Positive kernels for the spin-3/2 chain with Heisenberg couplings (1/r)(3/4)^(r − 1)

Each site n ∈ ℤ has a spin Sₙ of length 3/2 (ħ = 1), and

H = Σₙ Σᵣ J(r) Sₙ·Sₙ₊ᵣ,

with J(r) = (1/r)(3/4)^(r − 1) for every r ≥ 1. Bound the ground-state energy per site, e, with no cut-off on the range.

Bounds are rounded outwards (lower ones down, upper ones up), and each term of a lower bound, such as the self-energy, is rounded down. Gaps and percentages come from the printed numbers.

For a block of ℓ adjacent spins with total spin T, let Q(ℓ) = T² ≥ 0. Summed over positions, it holds each pair at distance r < ℓ with weight 2(ℓ − r), and each Sₙ² with weight ℓ. Since J = 1, 3/8, 3/16, 27/256, 81/1280, 81/2048, … is convex, the numbers a(ℓ) = [J(ℓ − 1) − 2J(ℓ) + J(ℓ + 1)]/2 are positive: a(4) = 51/2560, a(5) ≈ 0.00923, a(6) ≈ 0.00480, a(7) ≈ 0.00269, …. Per site, the sum of a(ℓ)Q(ℓ) over ℓ ≥ 4 is ½G(0) Sₙ² + Σᵣ G(r) Sₙ·Sₙ₊ᵣ, where G equals J for r ≥ 3 and continues inwards along a straight line, G(2) = 69/256, G(1) = 45/128 and G(0) = 111/256. G is called a positive kernel because this operator is nonnegative. Odd blocks have half-integer spin and Q ≥ 3/4, so it is even at least (3/4)[a(5) + a(7) + …] ≥ 0.0102.

Taking that operator out of H leaves J − G = 83/128 at r = 1 and 27/256 at r = 2, and the self-energy −(111/512) Sₙ² = −1665/2048. Apart from that constant, this is the sum of the translates of

K = (83/256) (S₁·S₂ + S₂·S₃) + (27/256) S₁·S₃,

and so at least K's lowest level per site. The sectors of K begin at −1575/1024 ≈ −1.538 for total spin ½ (2 multiplets), −1749/1024 ≈ −1.70801 for 3/2 (4), −919/1024 ≈ −0.897 for 5/2 (3), 243/1024 ≈ 0.237 for 7/2 (2) and 1737/1024 ≈ 1.696 for 9/2 (1). So e ≥ −1.7081 − 0.813 + 0.0102 = −2.5109.

A matrix-product state of bond dimension 24, with blocks of over 49 spins bounded piecewise by Cauchy–Schwarz, gives e ≤ −2.347. It has ⟨Q(4)⟩ = 2.34, ⟨Q(5)⟩ = 3.24, ⟨Q(6)⟩ = 2.55, ⟨Q(7)⟩ = 3.19 and ⟨Q(12)⟩ = 2.83. Its Σ a(ℓ)[⟨Q(ℓ)⟩ − min Q(ℓ)] over 4 ≤ ℓ ≤ 49 is 0.10, which is 61% of the gap from −2.347 down to −2.5109.

Using only blocks with ℓ ≥ 6 gives G(0), …, G(4) ≈ 0.18193, 0.1582, 0.1345, 0.1107, 0.0870, so J − G ≈ 0.8418, 0.2405, 0.0768, 0.0185. Sharing each remaining term unevenly among its copies on five spins gives

K = 0.16 S₁·S₂ + 0.2609 S₂·S₃ + 0.2609 S₃·S₄ + 0.16 S₄·S₅ + 0.08 S₁·S₃ + 0.0805 S₂·S₄ + 0.08 S₃·S₅ + 0.0384 S₁·S₄ + 0.0384 S₂·S₅ + 0.0185 S₁·S₅.

The lowest sectors of K begin at −2.027 for total spin ½, −2.0750 for 3/2, −1.776 for 5/2 and −1.365 for 7/2. So e ≥ −2.0750 − 0.3412 (self-energy) + 0.0032 (odd blocks) − 0.0005 (rounding of the couplings) = −2.4135.

Below, couplings that fit in a cluster are bounded by minimizing over density matrices with equal left and right marginals. The longer ones are each set to their least value, −3.75 J(r), or absorbed in a kernel that equals J at those distances. It is the straight line, or an optimized one that may hold any squares of weighted sums of 25 adjacent spins and reweight the odd blocks. A gap is the distance to −2.347 as a fraction of |e| ≈ 2.347.

spins | ΣJ beyond the cluster | bond by bond | gap | straight line | gap | optimized | gap | its time
3 | 0.47 | −4.307 | 84% | −2.5108 | 7.0% | −2.462 | 4.9% | 0.3 s
4 | 0.29 | −3.791 | 62% | −2.5108 | 7.0% | −2.462 | 4.9% | 0.5 s
5 | 0.18 | −3.100 | 32% | −2.413 | 2.8% | −2.396 | 2.1% | 0.9 s
6 | 0.12 | −2.930 | 25% | −2.413 | 2.8% | −2.396 | 2.1% | 9 s

Altogether −2.396 ≤ e ≤ −2.347. The lower bound comes from the table's optimized entry for five spins, by a separate certificate that is not printed. On six spins the optimized kernel leaves a gap of 0.049, 12 times smaller than the 0.583 from bounding far bonds one by one. The kernels there, and the uncertified means of Sₙ·Sₙ₊ᵣ, are:

r | J | straight-line G | optimized G | mean with the optimized G | in the trial state
0 | – | 0.124 | 0.161 | – | –
1 | 1.0 | 0.110 | 0.154 | −2.887 | −2.807
2 | 0.38 | 0.096 | 0.136 | 1.895 | 1.667
3 | 0.19 | 0.082 | 0.112 | −1.767 | −1.242
4 | 0.11 | 0.068 | 0.086 | 1.895 | 0.957
5 | 0.063 | 0.054 | 0.060 | −2.887 | −0.791